Twelve spin-½ bosons on Haldane's sphere at 2l = 5 with Coulomb repulsion, total spin 0

N = 12 spin-½ bosons share the 6 orbitals of one Landau level on a sphere, a finite shell with l = 5/2. That is one flux quantum below the value 2l = (1/2) N of the bosonic integer Hall ν = 2 state. With n_m the number of pairs of angular momentum 2l − m (spin triplets for even m, singlets otherwise), and Haldane's pseudopotentials V_m as coefficients,
H = 1.0451 n₀ + 0.5475 n₁ + 0.4322 n₂ + 0.3814 n₃ + 0.3559 n₄ + 0.345 n₅.
These are the rounded values for 1/r (in units of e²/εℓ) in the n = 0 Landau level, with r the chord in magnetic lengths ℓ and radius √(5/2). There is no neutralizing background. Bound the lowest energy E with total spin S = 0.

Bounds are rounded outwards (lower ones down, upper ones up), and the certificate's constant down. Gaps come from the printed numbers.

The 6 numbers n_m ≥ 0 sum to 66, of which S(S + 1)/2 + 3N(N − 2)/8 = 45 are triplets. Spread evenly over the pair states they give 43.46, the mean energy of all 13,860 states with S = S_z = 0. The best S = 0 vector in 10,762 occupation states (0.8 s) gives E ≤ 38.15. Gaps to the upper bound are given as shares of the 5.31 gained below that mean.

Minimizing ⟨H⟩ over mean n_m, under conditions that every state obeys, bounds E from below. The rank-k density multipole has the square G_k = 12 + 2 Σ R_k(m) n_m ≥ 0, where the 6j symbol in R_k(m) = 6(−1)^m{5/2 5/2 5−m; 5/2 5/2 k} makes it a polynomial in x = (5 − m)(6 − m)/17.5 − 1: R₁ = x, R₂ = (105 x² + 6 x − 35)/64. The spin density gives G′_k = 36 + 2 (Σ_triplet − 3 Σ_singlet) R_k n_m ≥ 0.
With G₁ alone, the minimum 34.01 has n₀ = 5, n₁ = 21 and n₂ = 40, where R₁ ≈ 0.714, 0.143, −0.314 and G₁ = 0.
With G₁ and G₂ alone, the minimum 37.40 has n₀ = 85/7, n₁ = 21, n₂ = 20 and n₄ = 90/7, where R₂ ≈ 0.357, −0.500, −0.414, 0.657 and G₁ = G₂ = 0.
Each row gives the bound, and the multipole that its minimum violates most (relative to its constant term), both from unrounded n_m.
conditions | E ≥ | gap | worst multipole | time
G_k, k ≤ 1 | 34.01 | 78% | G₂ = −39 | <1 ms
G_k, k ≤ 2 | 37.40 | 14% | all ≥ 0 | <1 ms
all G_k, G′_k | 37.40 | 14% | all ≥ 0 | <1 ms
Onsager's choice, subtracting the potential's own multipole expansion, gives 37.12 (gap 19%).

A rounded certificate for the full linear program subtracts
0.225 G₁ + 0.088 G₂ + 0.007 G′₁ + 0.074 (triplets − 45)
from H, leaving the constant −0.6780 and pair energies ≥ 0.5768. So E ≥ 66·0.5768 − 0.6780 ≥ 37.39. The best trial state's excess of 0.76 over that sits, by unrounded values, in G₂ (42%), G′₁ (36%) and n₃ (20%), with the other 2% in smaller terms. The unrounded certificate, which isn't printed, proves the stronger 37.40.

In all, 37.40 ≤ E ≤ 38.15, with the lower bound from the unrounded certificate.

The mean n_m at each optimum, and the structure factor from all the unrounded n_m (uncertified):
m | x | spread evenly | linear program | best trial
0 | 0.71 | 23.57 | 12.14 | 14.27
1 | 0.14 | 12.60 | 21.00 | 15.95
2 | −0.31 | 15.00 | 20.00 | 22.57
3 | −0.66 | 7.00 | 0 | 2.66
4 | −0.89 | 6.43 | 12.86 | 8.17
5 | −1.00 | 1.40 | 0 | 2.39
G_k/12 for k = 1, …, 5, linear program: 0, 0, 0.24, 1.67, 2.85.
Best trial: 0.00, 0.30, 0.85, 2.30, 1.80.

The same conditions, spin by spin:
S | E ≥ | E ≤
0 | 37.40 | 38.15
1 | 37.48 | 38.29
2 | 37.65 | 38.44
3 | 37.89 | 38.60
4 | 38.22 | 38.96
5 | 38.63 | 39.32
6 | 39.12 | 40.02
The ground state must have S ≤ 3. A Zeeman term −B S_z forces S = 6 when B > 1.39, and can't when 0 ≤ B < 0.17.